Proving the ground-state spin of a wheel with 7 spokes as the repulsion varies

The eight sites have one orbital each, and the 14 bonds are 1–2–…–8, 1–7, 1–8, 2–8, 3–8, 4–8, 5–8 and 6–8. The Hamiltonian is H = −Σ tᵢⱼhᵢⱼ + U Σ nᵢ↑nᵢ↓, where hᵢⱼ = Σσ (c†ᵢσ cⱼσ + h.c.) hops along a bond. The hopping tᵢⱼ is 0.3 on 1–2, 1–7, 2–3, 3–4, 4–5, 5–6 and 6–7, and 1 on the other bonds.

E(S) is the finite model's lowest energy with eight electrons and total spin S. Which spin is lowest at each point of 1.5 ≤ U ≤ 4?

Lower bounds are rounded down, intervals where the spin is proved are rounded inwards, and those that contain a crossing outwards. Percentages come from the printed intervals.

The one-electron levels are −2.963, −0.374 (twice), 0.134 (twice), 0.541 (twice) and 2.363, so eight free electrons leave an open shell, with two in the two orbitals at 0.134. Values on a grid prove nothing in between, but each E is a minimum of functions linear in U, and so is concave. It therefore lies above the chord through any two lower bounds, between their points, and below the straight line ⟨H(U)⟩ of any one trial state, whose slope is that state's number of doubly occupied sites. The lower bounds below come from verified Cholesky factorizations (the numbers of multiplets are 2352 for S = 1 and 63 for S = 3; 17 s in all), and the lines from the lowest state at each point, rounded upwards.

U | E(1) ≥ | line above E(1) | E(3) ≥ | line above E(3) | other spins ≥
1.5 | −4.8484 | −6.6732 + 1.2166U | −4.3234 | −5.245 + 0.6145U | −4.7934
2 | −4.2901 | −6.331 + 1.0205U | −4.0257 | −5.1774 + 0.5759U | −4.2196
2.5 | −3.8232 | −5.9541 + 0.8524U | −3.7477 | −5.0879 + 0.5362U | −3.7608
2.75 | −3.6193 | −5.7653 + 0.7805U | −3.6162 | −5.0354 + 0.5161U | −3.6012
3 | −3.4324 | −5.5803 + 0.7161U | −3.4897 | −4.9778 + 0.4961U | −3.4513
4 | −2.8223 | −4.8938 + 0.5179U | −3.0330 | −4.7053 + 0.4182U | −2.9344

The lines above E(3) from U = 3 and 4 meet at U ≈ 3.4981, at a height of −3.2424. The nearest rival chord, under the other spins, is at −3.1938 there and clears both ends too, so S = 3 on that whole interval. Between U = 2.75 and 3, the chord under E(3) minus the line −5.7653 + 0.7805U above E(1) goes from 0.002725 to −0.0659, which gives S = 1 from 2.75 up to 2.7599. Between U = 3 and 2.75, the chord under E(1) minus the line −4.9778 + 0.4961U above E(3) goes from 0.0571 to −0.005775, which gives S = 3 from 3 down to 2.773. The points were chosen one at a time, each near the middle of a long stretch that was still open. Using every interval's chords and the lines from its two ends, they decide this much:

point added | proved | share of the range left open
1.5 and 4 | S = 1 on (1.5, 1.61); S = 3 on (3.7, 4) | 84%
3 | S = 1 on (1.5, 1.67); S = 3 on (2.91, 4) | 50%
2 | S = 1 on (1.5, 2.27); S = 3 on (2.86, 4) | 24%
2.5 | S = 1 on (1.5, 2.72); S = 3 on (2.8, 4) | 3.2%
2.75 | S = 1 on (1.5, 2.7599); S = 3 on (2.7638, 4) | 0.16%

The triplet and the septet cross somewhere in 2.7599 ≤ U ≤ 2.7638. At U = 2.75 their lines' slopes are 0.7805 and 0.5161, so raising U favours the septet.